Six neutrons in the 0i13/2 shell with a Gaussian force: bounds on the lowest I = 10 level

Six neutrons occupy one j = 13/2 orbit, a finite basis of 14 states, as in the simplest model of ¹⁸⁸Pb on a ¹⁸²Pb core. In MeV,
H = −2 n₀ − 1.74 n₂ − 1.31 n₄ − 0.91 n₆ − 0.63 n₈ − 0.43 n₁₀ − 0.24 n₁₂,
where n_J counts the pairs of angular momentum J = 0, 2, …, 12. The pair energies come, scaled and rounded, from an attraction ∝ exp(−r²/μ²) that acts only in even partial waves, with μ = 2 in units of the oscillator length. Bound E, the lowest of the twelve levels with total spin I = 10.

Bounds are rounded outwards (lower ones down, upper ones up), and the certificate's collected terms down. Gaps and percentages come from the printed numbers.

⟨H⟩ depends only on the mean n_J ≥ 0, so minimizing it under any conditions that every state obeys bounds E from below. There are 6·5/2 = 15 pairs, so E ≥ 15·(−2) = −30. Written as a sum over pairs, I² fixes X = 6 n₂ + 20 n₄ + 42 n₆ + 72 n₈ + 110 n₁₀ + 156 n₁₂ at I(I + 1) + 6·4·j(j + 1) = 110 + 1170 = 1280. These sum rules give −15.56, at n₀ = 265/39 and n₁₂ = 320/39.

The square of the rank-k multipole operator (k = 2, …, 13) can't be negative. Recoupled into pairs, it is G_k = 6 + 2 Σ R_k(J) n_J ≥ 0, with R_k(J) = −14{13/2 13/2 J; 13/2 13/2 k} (a 6j symbol). With v particles unpaired (the seniority), the quasi-spin Casimir gives n₀ = (6 − v)(10 − v)/28. The levels divide into 1 with v = 2, 4 with v = 4 and 7 with v = 6, so n₀ ≤ 8/7.

Of these 13 inequalities the minimum violates seven. Each step imposes the violated one that raises the bound most. Only the closest runners-up are named, and bounds come from the unrounded minima.
1. G₃ = 6 − (48620 n₀ + 31603 n₂ + 2105 n₄ − 19994 n₆ − 16654 n₈ + 10725 n₁₀ + 17303 n₁₂)/24310 is −13.4 there. Imposing G₃ ≥ 0 gives E ≥ −12.22, at n₀ ≈ 2.83, n₆ ≈ 5.42 and n₁₂ ≈ 6.74. In its place, G₁₃ (which was −7.6) would give −12.91, G₅ (which was −14) would give −13.53 and n₀ ≤ 8/7 would give −14.43.
2. G₅ = 6 − (184756 n₀ + 39083 n₂ − 81415 n₄ − 2886 n₆ + 64614 n₈ − 60159 n₁₀ + 73931 n₁₂)/92378 is −4.9 there. Imposing G₅ ≥ 0 gives E ≥ −12.13, at n₀ ≈ 1.69, n₄ ≈ 3.21, n₆ ≈ 3.15 and n₁₂ ≈ 6.94. In its place, n₀ ≤ 8/7 would give −12.15, G₇ (which was −4.4) would give −12.16 and G₁₁ (which was −4.1) would give −12.17.
3. G₄ = 6 + (7956 n₀ + 3519 n₂ − 2263 n₄ − 3006 n₆ + 1494 n₈ + 2349 n₁₀ − 3861 n₁₂)/3978 is −1.6 there. Imposing G₄ ≥ 0 gives E ≥ −12.05, at n₀ ≈ 1.56, n₄ ≈ 3.92, n₆ ≈ 1.37, n₈ ≈ 1.53 and n₁₂ ≈ 6.63. In its place, n₀ ≤ 8/7 would give −12.12.
4. Imposing n₀ ≤ 8/7 gives E ≥ −12.05, at n₀ = 8/7, n₂ ≈ 0.815, n₄ ≈ 3.30, n₆ ≈ 1.64, n₈ ≈ 1.46 and n₁₂ ≈ 6.63. In its place, G₉ (which was −0.27) would give −12.05.
Now all 13 hold. For a certificate, subtract the conditions with rounded multipliers, collect terms, and give all 15 pairs the lowest coefficient:
H ≥ H − 0.255 G₃ − 0.0425 G₅ − 0.0485 G₄ − 0.0105 (8/7 − n₀) − 0.00971 (X − 1280)
≥ 10.3408 − 1.4915 n₀ − 1.4917 n₂ − 1.4920 n₄ − 1.4923 n₆ − 1.4924 n₈ − 1.4420 n₁₀ − 1.4922 n₁₂
≥ 10.3408 − 15·1.4924 ≥ −12.05.
Leaving out one group at a time, the linear program falls to −14.43 without the odd-rank G_k, to −12.12 without the even-rank G_k and by just 0.004 (before rounding) without seniority.

Trial states in this sector bound E from above. The one of seniority 2, with n_J ≈ 1.14, 0.58, 1.64, 1.98, 2.16, 3.57, 3.92, gives E ≤ −11.08. One of greatest G₂, with n_J ≈ 0.34, 1.44, 2.19, 2.11, 1.74, 2.34, 4.85, gives E ≤ −11.22. The best I = 10 vector in 71 determinants (9 ms), with n_J ≈ 0.40, 1.61, 1.91, 1.88, 1.92, 2.63, 4.65, gives E ≤ −11.27. The best vector's excess of 0.78 MeV over −12.05 comes from the certificate's terms (multiplier times value in the unrounded state), led by 0.255·1.33 for G₃ (43%), 0.0485·3.47 for G₄ (22%), 0.0504·2.63 for n₁₀ (17%) and 0.0425·2.91 for G₅ (16%).

For O of the form a†a†a† (T1) or a†a†a (T2), the three-body terms of O†O + OO† ≥ 0 cancel, which leaves 34 matrix conditions on the n_J, of size ≤ 7. Step 4 violates 17, above all T2 at rank 7/2. That one implies 15 n₀ + 36 n₂ + 39 n₄ + 10 n₆ + 17 n₈ + 135 n₁₀ − 86 n₁₂ ≥ 0, where step 4 has −354, and this cut alone gives −11.76. With all 34, a minimum (uncertified) has n_J ≈ 1.14, 0.93, 2.02, 1.85, 1.76, 2.35, 4.94.
conditions | E ≥ | gap | time
sum rules | −15.56 | 313% | <1 ms
linear program | −12.05 | 57% | 1 ms
+ T1 | −11.81 | 39% | 20 ms
+ T2 | −11.55 | 20% | 40 ms
Gaps to the upper bound are shares of the 1.37 MeV of binding below −9.90, the mean energy of all states. So −11.55 ≤ E ≤ −11.27 MeV, with the lower bound from the T2 row, whose own certificate isn't printed.

Nearby spins have these numbers of levels, two lower bounds and upper bound.
I | levels | linear program | + T1, T2 | E ≤
6 | 13 | −12.71 | −12.23 | −11.96
7 | 9 | −12.56 | −12.04 | −11.47
8 | 13 | −12.41 | −11.93 | −11.64
9 | 10 | −12.23 | −11.71 | −11.31
10 | 12 | −12.05 | −11.55 | −11.27
11 | 8 | −11.82 | −11.29 | −10.98
12 | 11 | −11.60 | −11.10 | −10.84
13 | 7 | −11.34 | −10.80 | −10.39
A further trial vector, of unrestricted spin, puts the ground state at or below −12.65. Run on all 24 possible spins, listed or not, the linear program leaves I ≤ 6 for it, the least bound among the rest being −12.56 at I = 7. Adding T1 and T2 proves that I = 0, the least bound among the rest being −12.55 at I = 2.